The transverse-field Ising model on an 8-site fragment of the face-centred cubic lattice, at Γ = 1

With Pauli matrices on 8 sites, H = C − Γ Σ Xᵢ and C = Σ J ZᵢZⱼ over 14 bonds:
J = 2 on 2–3, 3–6, 5–7, 5–8, 7–8
J = 1 on 1–4, 3–7, 4–6, 4–7, 6–7
J = −1 on 2–6, 3–4, 4–5, 4–8
Bound the lowest energy E₀.

Bounds are rounded outwards (lower ones down, upper ones up), and the values g(b) are rounded down before they are summed. Errors come from the printed bounds.

C is least, −13, in 2 configurations, such as {1,2,6,7} down, which frustrates 5–8, 6–7. So −13 − 8×1 = −21 ≤ E₀ ≤ −13. Give each site half of its bonds' energy, of size at most ½Σ|J|. Xᵢ anticommutes with that, so E₀ ≥ −√(1² + 0.5²) − √(1² + 1.5²) − 3×√(1² + 2.5²) − 2×√(1² + 3²) − √(1² + 3.5²) ≥ −20.964. That ignores frustration. Sharing out only 0.35C, and bounding the rest by C's minimum, E₀ ≥ −0.65×13 − √(1² + 0.175²) − √(1² + 0.525²) − 3×√(1² + 0.875²) − 2×√(1² + 1.05²) − √(1² + 1.225²) ≥ −19.063.

No off-diagonal element is positive, so E₀ ≥ min Hψ/ψ over configurations, for any ψ > 0 (Barta). Take ψ = r^(C/2) with r = 0.721. If flipping site i raises C by 2bᵢ, then Hψ/ψ = Σ g(bᵢ) with g(b) = −b/2 − 0.721ᵇ, which is at least −3.602 at b = 7, −3.141 at 6, −2.695 at 5, −2.271 at 4, −1.875 at 3, −1.52 at 2, −1.221 at 1, −1 at 0, −0.887 at −1, −0.924 at −2, −1.169 at −3, −1.701 at −4, −2.633 at −5, −4.119 at −6, −6.374 at −7. The worst configuration at each value of C:
C | configurations | down spins of the worst | Hψ/ψ
−13 | 2 | {1,2,6,7} | 2g(6) + g(5) + 2g(3) + 3g(1) ≥ −16.39
−11 | 6 | {3,4,5} | g(6) + g(5) + g(4) + 2g(3) + 2g(1) + g(−1) ≥ −15.186
−9 | 10 | {1,3,4,5} | g(6) + g(5) + 2g(3) + g(2) + g(1) + 2g(−1) ≥ −14.101
−7 | 16 | {1,2,7} | g(7) + g(4) + g(2) + 4g(1) + g(−3) ≥ −13.446
−5 | 24 | {2,7} | g(7) + 2g(2) + 3g(1) + g(−1) + g(−3) ≥ −12.361
−3 | 34 | {1,2,6} | g(5) + 2g(4) + g(3) + g(1) + 2g(−3) + g(−5) ≥ −15.304
−1 | 40 | {3,4} | g(6) + 2g(3) + g(2) + g(1) + g(−3) + 2g(−5) ≥ −16.067
1 | 36 | {1,3,4} | g(6) + 2g(3) + g(0) + g(−1) + g(−3) + 2g(−5) ≥ −15.213
3 | 30 | {2,4,6} | 2g(3) + g(2) + g(1) + g(−2) + g(−3) + 2g(−5) ≥ −13.85
5 | 22 | {1,2,4,6} | 2g(3) + g(2) + g(−1) + g(−3) + g(−4) + 2g(−5) ≥ −14.293
7 | 14 | {1,2} | g(2) + 2g(1) + g(0) + 2g(−3) + g(−5) + g(−7) ≥ −16.307
9 | 12 | {2} | g(1) + 2g(0) + g(−1) + 2g(−3) + g(−5) + g(−7) ≥ −15.453
11 | 8 | {4} | g(1) + g(0) + 2g(−1) + 3g(−5) + g(−6) ≥ −16.013
13 | 2 | {1,4} | 3g(−1) + g(−2) + 3g(−5) + g(−6) ≥ −15.603
So Barta's bound is E₀ ≥ −16.39.

The eigenvector certifies −14.86634 ≤ E₀ ≤ −14.86633. It has mean X ≈ 0.43, and weight ≈ 0.56 on the 2 minima of C. Optimized Barta and Rayleigh bounds, with sizes counted after symmetry, and errors from that upper end relative to the 1.86633 that it gains below −13:
  log ψ ∝ C (1 parameter): −16.384 (81%) and −14.407 (25%)
  a weight per bond (12 parameters): −15.206 (18%) and −14.735 (7.0%)
  + ZᵢZⱼ at distance 2 (20 parameters): −15.049 (9.8%) and −14.818 (2.6%)
  + all ZᵢZⱼ (22 parameters): −15.025 (8.5%) and −14.823 (2.3%)
  + any function of each bᵢ (36 parameters, 0.1 s): −14.892 (1.4%) and −14.8630 (0.18%)
Minimizing ⟨H⟩ subject only to ⟨O†O⟩ ≥ 0 needs no enumeration. It gives −15.331 (25%; 73 moments) with O spanned by 1 and single Paulis, −15.234 (20%; 164 moments) with bond ZZ too and −14.8726 (0.34%; 854 moments, 0.5 s) with all bond strings.

The two simple lower bounds at other fields, each retuned, with wC shared out among the sites and the rest bounded by C's minimum:
Γ | w | anticommutation ≥ | r | Barta ≥ | E₀ ≤
0.25 | 0.1 | −14.52 | 0.57 | −13.56 | −13.12
3 | 1 | −31.21 | 0.859 | −28.37 | −26.41
10 | 1 | −82.53 | 0.9517 | −81.47 | −80.71